Bazley against Temple for (K⁻, K⁻, ¹⁴N)

With rounded mass ratios and Coulomb forces alone, (K⁻, K⁻, ¹⁴N) has masses 1, 1 and 26 and charges −1, −1 and 7. In the 3D continuum (ħ = 1),
H = p₁²/2 + p₂²/2 + p₃²/52 + 1/r₁₂ − 7/r₁₃ − 7/r₂₃.
E is the bottom of the spectrum at zero total momentum, with no exchange symmetry imposed.

Final and intermediate bounds are rounded outwards (lower ones down, upper ones up). Gaps come from the printed bounds.

1. Bazley's projection. Dropping p₃²/52 leaves the masses 1 and 1 around a fixed centre. Without 1/r₁₂ the ground state is exp(−7r₁₃ − 7r₂₃), at −49/2 − 49/2 = −49, and the next level is 147/8 higher. That alone gives E ≥ −49. The bare ground state has ⟨r₁₂⟩ = 35/(16·7) = 5/16, so by Cauchy–Schwarz 1/r₁₂ is at least 1/(5/16) times its projector. That lifts this one state and leaves the next level where it is.
E ≥ −49 + min(1/(5/16), 147/8) = −45.8. It also shows that H's second level is at least −30.625.

2. Unscreened exponents. For ψ = exp(−6.74r₁₃ − 6.74r₂₃),
Hψ/ψ = −3066363/65000 − 1/(1300r₁₃) − 1/(1300r₂₃) + 1/r₁₂ − (113569/65000)·cos θ, with θ the angle at 3.
1/r₁₃ has mean and standard deviation 6.74, and 1/r₂₃ has 6.74; cos θ has mean 0 and variance 1/3. These are independent.
⟨1/r₁₂⟩ = 5·6.74/8 = 4.2125
⟨1/r₁₂²⟩ = 2·6.74²/3 ≈ 30.2851, so Var(1/r₁₂) ≈ 12.540
⟨1/(r₁₂r₁₃)⟩ = ⟨1/(r₁₂r₂₃)⟩ = 3·6.74²/4 = 34.0707, so each covariance is about 5.6785
⟨cos θ/r₁₂⟩ = 6.74/8 = 0.8425
H's mean is −3066363/65000 − (1/1300)·6.74 − (1/1300)·6.74 + 4.2125, between −42.973 and −42.972, so E ≤ −42.972. Its variance, about ((1/1300)·6.74)² + ((1/1300)·6.74)² + (113569/65000)²/3 + 12.540 − (1/650)·5.6785 − (1/650)·5.6785 − (113569/32500)·0.8425, is at most 10.60.
Temple's inequality, mean − variance/(second level − mean), gives E ≥ −42.973 − 10.60/(42.972 − 30.625) ≥ −43.832.

3. Screened exponents. For ψ = exp(−6.4r₁₃ − 6.4r₂₃),
Hψ/ψ = −13824/325 − 23/(65r₁₃) − 23/(65r₂₃) + 1/r₁₂ − (512/325)·cos θ.
1/r₁₃ has mean and standard deviation 6.4, and 1/r₂₃ has 6.4.
⟨1/r₁₂⟩ = 5·6.4/8 = 4
⟨1/r₁₂²⟩ = 2·6.4²/3 ≈ 27.3067, so Var(1/r₁₂) ≈ 11.307
⟨1/(r₁₂r₁₃)⟩ = ⟨1/(r₁₂r₂₃)⟩ = 3·6.4²/4 = 30.72, so each covariance is about 5.12
⟨cos θ/r₁₂⟩ = 6.4/8 = 0.8
H's mean is −13824/325 − (23/65)·6.4 − (23/65)·6.4 + 4, between −43.065 and −43.064, so E ≤ −43.064. Its variance, about ((23/65)·6.4)² + ((23/65)·6.4)² + (512/325)²/3 + 11.307 − (46/65)·5.12 − (46/65)·5.12 − (1024/325)·0.8, is at most 12.63.
Temple's inequality gives E ≥ −43.065 − 12.63/(43.064 − 30.625) ≥ −44.081.

4. Retuned exponents, aimed at Temple's bound. For ψ = exp(−6.6r₁₃ − 6.6r₂₃),
Hψ/ψ = −29403/650 − 19/(130r₁₃) − 19/(130r₂₃) + 1/r₁₂ − (1089/650)·cos θ.
1/r₁₃ has mean and standard deviation 6.6, and 1/r₂₃ has 6.6.
⟨1/r₁₂⟩ = 5·6.6/8 = 4.125
⟨1/r₁₂²⟩ = 2·6.6²/3 = 29.04, so Var(1/r₁₂) ≈ 12.0244
⟨1/(r₁₂r₁₃)⟩ = ⟨1/(r₁₂r₂₃)⟩ = 3·6.6²/4 = 32.67, so each covariance is about 5.445
⟨cos θ/r₁₂⟩ = 6.6/8 = 0.825
H's mean is −29403/650 − (19/130)·6.6 − (19/130)·6.6 + 4.125, between −43.040 and −43.039, so E ≤ −43.039. Its variance, about ((19/130)·6.6)² + ((19/130)·6.6)² + (1089/650)²/3 + 12.0244 − (19/65)·5.445 − (19/65)·5.445 − (1089/325)·0.825, is at most 8.874.
Temple's inequality gives E ≥ −43.040 − 8.874/(43.039 − 30.625) ≥ −43.755.

Result: −43.755 ≤ E ≤ −43.064. Relative to the trial state's total binding, 43.064, the gaps are 13.8% (no repulsion), 6.4% (Bazley), 1.8% (Temple, unscreened exponents), 2.4% (Temple, screened exponents) and 1.6% (Temple, retuned exponents). A large basis gives −43.105 (uncertified), 0.65 above the lower bound and 0.041 below the upper. By Eckart's inequality, the ground state's weight in exp(−6.4r₁₃ − 6.4r₂₃) is at least (43.064 − 30.625)/(43.755 − 30.625) ≥ 0.947.

Second case. With rounded mass ratios and Coulomb forces alone, (p̄, p̄, ¹⁴N) has masses 1, 1 and 14 and charges −1, −1 and 7. In the 3D continuum (ħ = 1),
H = p₁²/2 + p₂²/2 + p₃²/28 + 1/r₁₂ − 7/r₁₃ − 7/r₂₃.

1. Bazley's projection. Dropping p₃²/28 leaves the masses 1 and 1 around a fixed centre. Without 1/r₁₂ the ground state is exp(−7r₁₃ − 7r₂₃), at −49/2 − 49/2 = −49, and the next level is 147/8 higher. That alone gives E ≥ −49. The bare ground state has ⟨r₁₂⟩ = 35/(16·7) = 5/16, so by Cauchy–Schwarz 1/r₁₂ is at least 1/(5/16) times its projector.
E ≥ −49 + min(1/(5/16), 147/8) = −45.8. It also shows that H's second level is at least −30.625.

2. Unscreened exponents. For ψ = exp(−6.53r₁₃ − 6.53r₂₃),
Hψ/ψ = −1279227/28000 − 1/(280r₁₃) − 1/(280r₂₃) + 1/r₁₂ − (426409/140000)·cos θ, with θ the angle at 3.
1/r₁₃ has mean and standard deviation 6.53, and 1/r₂₃ has 6.53; cos θ has mean 0 and variance 1/3. These are independent.
⟨1/r₁₂⟩ = 5·6.53/8 = 4.08125
⟨1/r₁₂²⟩ = 2·6.53²/3 ≈ 28.4273, so Var(1/r₁₂) ≈ 11.771
⟨1/(r₁₂r₁₃)⟩ = ⟨1/(r₁₂r₂₃)⟩ = 3·6.53²/4 ≈ 31.9807, so each covariance is about 5.3301
⟨cos θ/r₁₂⟩ = 6.53/8 = 0.81625
H's mean is −1279227/28000 − (1/280)·6.53 − (1/280)·6.53 + 4.08125, between −41.653 and −41.652, so E ≤ −41.652. Its variance, about ((1/280)·6.53)² + ((1/280)·6.53)² + (426409/140000)²/3 + 11.771 − (1/140)·5.3301 − (1/140)·5.3301 − (426409/70000)·0.81625, is at most 9.816.
Temple's inequality, mean − variance/(second level − mean), gives E ≥ −41.653 − 9.816/(41.652 − 30.625) ≥ −42.544.

3. Screened exponents. For ψ = exp(−6.2r₁₃ − 6.2r₂₃),
Hψ/ψ = −2883/70 − 5/(14r₁₃) − 5/(14r₂₃) + 1/r₁₂ − (961/350)·cos θ.
1/r₁₃ has mean and standard deviation 6.2, and 1/r₂₃ has 6.2.
⟨1/r₁₂⟩ = 5·6.2/8 = 3.875
⟨1/r₁₂²⟩ = 2·6.2²/3 ≈ 25.626667, so Var(1/r₁₂) ≈ 10.61104
⟨1/(r₁₂r₁₃)⟩ = ⟨1/(r₁₂r₂₃)⟩ = 3·6.2²/4 = 28.83, so each covariance is about 4.805
⟨cos θ/r₁₂⟩ = 6.2/8 = 0.775
H's mean is −2883/70 − (5/14)·6.2 − (5/14)·6.2 + 3.875, between −41.740 and −41.739, so E ≤ −41.739. Its variance, about ((5/14)·6.2)² + ((5/14)·6.2)² + (961/350)²/3 + 10.61104 − (5/7)·4.805 − (5/7)·4.805 − (961/175)·0.775, is at most 11.82.
Temple's inequality gives E ≥ −41.740 − 11.82/(41.739 − 30.625) ≥ −42.804.

4. Retuned exponents, aimed at Temple's bound. For ψ = exp(−6.4r₁₃ − 6.4r₂₃),
Hψ/ψ = −1536/35 − 1/(7r₁₃) − 1/(7r₂₃) + 1/r₁₂ − (512/175)·cos θ.
1/r₁₃ has mean and standard deviation 6.4, and 1/r₂₃ has 6.4.
⟨1/r₁₂⟩ = 5·6.4/8 = 4
⟨1/r₁₂²⟩ = 2·6.4²/3 ≈ 27.30667, so Var(1/r₁₂) ≈ 11.3067
⟨1/(r₁₂r₁₃)⟩ = ⟨1/(r₁₂r₂₃)⟩ = 3·6.4²/4 = 30.72, so each covariance is about 5.12
⟨cos θ/r₁₂⟩ = 6.4/8 = 0.8
H's mean is −1536/35 − (1/7)·6.4 − (1/7)·6.4 + 4, between −41.715 and −41.714, so E ≤ −41.714. Its variance, about ((1/7)·6.4)² + ((1/7)·6.4)² + (512/175)²/3 + 11.3067 − (2/7)·5.12 − (2/7)·5.12 − (1024/175)·0.8, is at most 8.225.
Temple's inequality gives E ≥ −41.715 − 8.225/(41.714 − 30.625) ≥ −42.457.

Result: −42.457 ≤ E ≤ −41.739. Relative to the trial state's total binding, 41.739, the gaps are 17.4% (no repulsion), 9.7% (Bazley), 1.9% (Temple, unscreened exponents), 2.6% (Temple, screened exponents) and 1.7% (Temple, retuned exponents). A large basis gives −41.781 (uncertified). By Eckart's inequality, the ground state's weight in exp(−6.2r₁₃ − 6.2r₂₃) is at least (41.739 − 30.625)/(42.457 − 30.625) ≥ 0.939.